Ground state of 3 logarithmic charges on the real line beside 1 fixed charge

3 classical unit charges move on the real line, with the pair energy −ln|x − x′|. Each also has the energy U(x) = x²/2 − (1/2)x − (1/2) ln|x|, from a displaced harmonic trap and a charge 1/2 fixed at 0. Find the lowest energy E₀, and how many charges lie on each side of 0.

Bounds, including the cost of any other n, are rounded outwards (lower ones down, upper ones up). Gaps come from the printed bounds.

With the order fixed, and the number n of charges left of 0, every term is convex, so the energy lies above its tangent plane and a stationary point is that sector's minimum. Following Stieltjes, let y = Π(x − x_i). The force on x_i from the other mobile charges is y″/(2y′), and must equal U′ = x − 1/2 − (1/2)/x. So xy″ + (−2x² + x + 1)y′ vanishes at all 3 zeros of y, and is a multiple of y. The leading power fixes the factor as −6x + λ, with λ still free.

Moving −6xy to the left leaves a tridiagonal eigenvalue problem for λ:
1 ↦ 6x
x ↦ 4x² + x + 1
x² ↦ 2x³ + 2x² + 4x
x³ ↦ 3x³ + 9x²
The leading minors of λ minus this matrix, by the three-term recursion, are
λ
λ² − λ − 6
λ³ − 3λ² − 20λ + 12
λ⁴ − 6λ³ − 29λ² + 90λ + 72

The last has 4 real roots. Each gives a y with a different n, as isolating its zeros in interval arithmetic shows, so every sector is covered. Σx and E use the unrounded zeros.
λ | Σx | zeros | n | E, at least
−4.399 | 3.699 | 0.324, 1.164, 2.211 | 0 | 0.9089
−0.676 | 1.838 | −0.943, 0.815, 1.966 | 1 | −0.188676
3 | 0 | −1.292, −0.353, 1.645 | 2 | 0.6870
8.074 | −2.537 | −1.627, −0.747, −0.163 | 3 | 3.9783
Each sector attains its E, so −0.188676 ≤ E₀ ≤ −0.188675, with n = 1. Any other n costs at least 0.87 more. For n = 1, y ≈ x³ − 1.838x² − 1.021x + 1.510.

Cluster bounds, for comparison. Averaging over all subsets of m charges, E is 6/(m(m − 1)) times the mean energy of a subset in the weaker field tU, with t = (m − 1)/2. The same equation gives a subset's minimum. The last column is the gap per pair, relative to the unit coupling.
m | t | best positions | minimum | factor | lower bound | gap
2 | 1/2 | −0.875, 1.614 | −0.34027 | 3 | −1.021 | 28%